Energy bounds for the spin-½ Heisenberg chain with bonds from the substitution A → AB, B → AAAA

An infinite chain has spins Sₙ of length ½ (ħ = 1). A bond of type A adds Sₙ·Sₙ₊₁ to H, and one of type B adds −2 Sₙ·Sₙ₊₁. The letters are those of the infinite word that A → AB, B → AAAA generates. Bound the ground-state energy per site, e.

Bounds are rounded outwards (lower ones down, upper ones up). Gaps come from the printed bounds.

The word begins ABAAAAABABABABABAAAAABAA. The letter counts transform by [[1, 4], [1, 0]], with leading eigenvalue (1 + √17)/2, so A and B have frequencies (7 − √17)/4 and (−3 + √17)/4. Counting longer words in the substituted ones gives theirs likewise. Share each term equally among the windows of three spins that hold it. H is the sum of the windows' operators, so e is at least the mean of their lowest levels.

bonds | frequency | operator | lowest level
AA | (5 − √17)/2 | 0.5 S₁·S₂ + 0.5 S₂·S₃ | −0.5
AB | (−3 + √17)/4 | 0.5 S₁·S₂ − S₂·S₃ | (1 − 2√7)/8 ≈ −0.5364
BA | (−3 + √17)/4 | −S₁·S₂ + 0.5 S₂·S₃ | (1 − 2√7)/8 ≈ −0.5364

So e ≥ −0.5205.

On four spins equal shares give −0.5319. Shares may depend on the word, if they still add up along the chain. These optimized and rounded ones do better:

bonds | frequency | operator | lowest level
AAA | (15 − 3√17)/8 | 0.25 S₁·S₂ + 0.5 S₂·S₃ + 0.25 S₃·S₄ | −0.5
AAB | (5 − √17)/8 | 0.25 S₁·S₂ + 0.75 S₂·S₃ − S₃·S₄ | −0.7382
ABA | (−3 + √17)/4 | 0 | 0
BAA | (5 − √17)/8 | −S₁·S₂ + 0.75 S₂·S₃ + 0.25 S₃·S₄ | −0.7382
BAB | (−11 + 3√17)/8 | −S₁·S₂ + S₂·S₃ − S₃·S₄ | (1 − 2√7)/4 ≈ −1.0729

So e ≥ −0.5099.

On five spins equal shares give −0.5014. These optimized and rounded ones do better:

bonds | frequency | operator | lowest level
AAAA | (5 − √17)/4 | 0.15 S₁·S₂ + 0.35 S₂·S₃ + 0.35 S₃·S₄ + 0.15 S₄·S₅ | −0.4676
AAAB | (5 − √17)/8 | 0.15 S₁·S₂ + 0.35 S₂·S₃ + 0.45 S₃·S₄ − 0.55 S₄·S₅ | −0.5833
AABA | (5 − √17)/8 | 0.15 S₁·S₂ + 0.3 S₂·S₃ − 0.45 S₃·S₄ + 0.1 S₄·S₅ | −0.3795
ABAA | (5 − √17)/8 | 0.1 S₁·S₂ − 0.45 S₂·S₃ + 0.3 S₃·S₄ + 0.15 S₄·S₅ | −0.3795
ABAB | (−11 + 3√17)/8 | 0.1 S₁·S₂ − 0.6 S₂·S₃ + 0.4 S₃·S₄ − 0.4 S₄·S₅ | −0.5090
BAAA | (5 − √17)/8 | −0.55 S₁·S₂ + 0.45 S₂·S₃ + 0.35 S₃·S₄ + 0.15 S₄·S₅ | −0.5833
BABA | (−11 + 3√17)/8 | −0.4 S₁·S₂ + 0.4 S₂·S₃ − 0.6 S₃·S₄ + 0.1 S₄·S₅ | −0.5090

So e ≥ −0.4879.

From above, cut the chain into blocks in symmetrized ground states, so that cut bonds average to zero. For example, open blocks have ground energies −0.750 for A, −0.500 for B, −1.616 for AAA, −1.432 for AAB, −1.732 for ABA and −1.541 for BAB. Optimized cuts give e ≤ −0.37499 for blocks of up to 2 spins, −0.420 for 4, −0.439 for 6, −0.445 for 8, −0.451 for 10, −0.455 for 12 and −0.460 for 14. With up to six, the main blocks are ABABA (35% of the spins), AAABA (31%) and ABAAA (25%). After 7 substitutions A and B become blocks of 622 and 984 spins that tile the chain with the frequencies of A and B. On them, matrix-product states of bond dimension 16 have energies of at most −293.71 and −461.98, so the mean energy over the mean length gives e ≤ −0.4711.

In the optimized lower bounds below, each window may pass to the next any operator on their common spins, which can beat the shares printed above. A gap is the distance to −0.4711, as a fraction of |e| ≈ 0.4711.

spins | words | equal shares | gap | optimized | gap | time
3 | 3 | −0.5205 | 10% | −0.5205 | 10% | 0.05 s
4 | 5 | −0.5319 | 13% | −0.5092 | 8.1% | 0.1 s
5 | 7 | −0.5014 | 6.4% | −0.4872 | 3.4% | 0.2 s
6 | 10 | −0.5013 | 6.4% | −0.4788 | 1.6% | 0.5 s
7 | 12 | −0.493 | 4.6% | −0.4757 | 0.98% | 1 s
8 | 14 | −0.493 | 4.6% | −0.4741 | 0.64% | 5 s

Hence −0.4741 ≤ e ≤ −0.4711. The lower bound comes from the optimized windows of eight spins in this table, by a separate certificate that is not printed.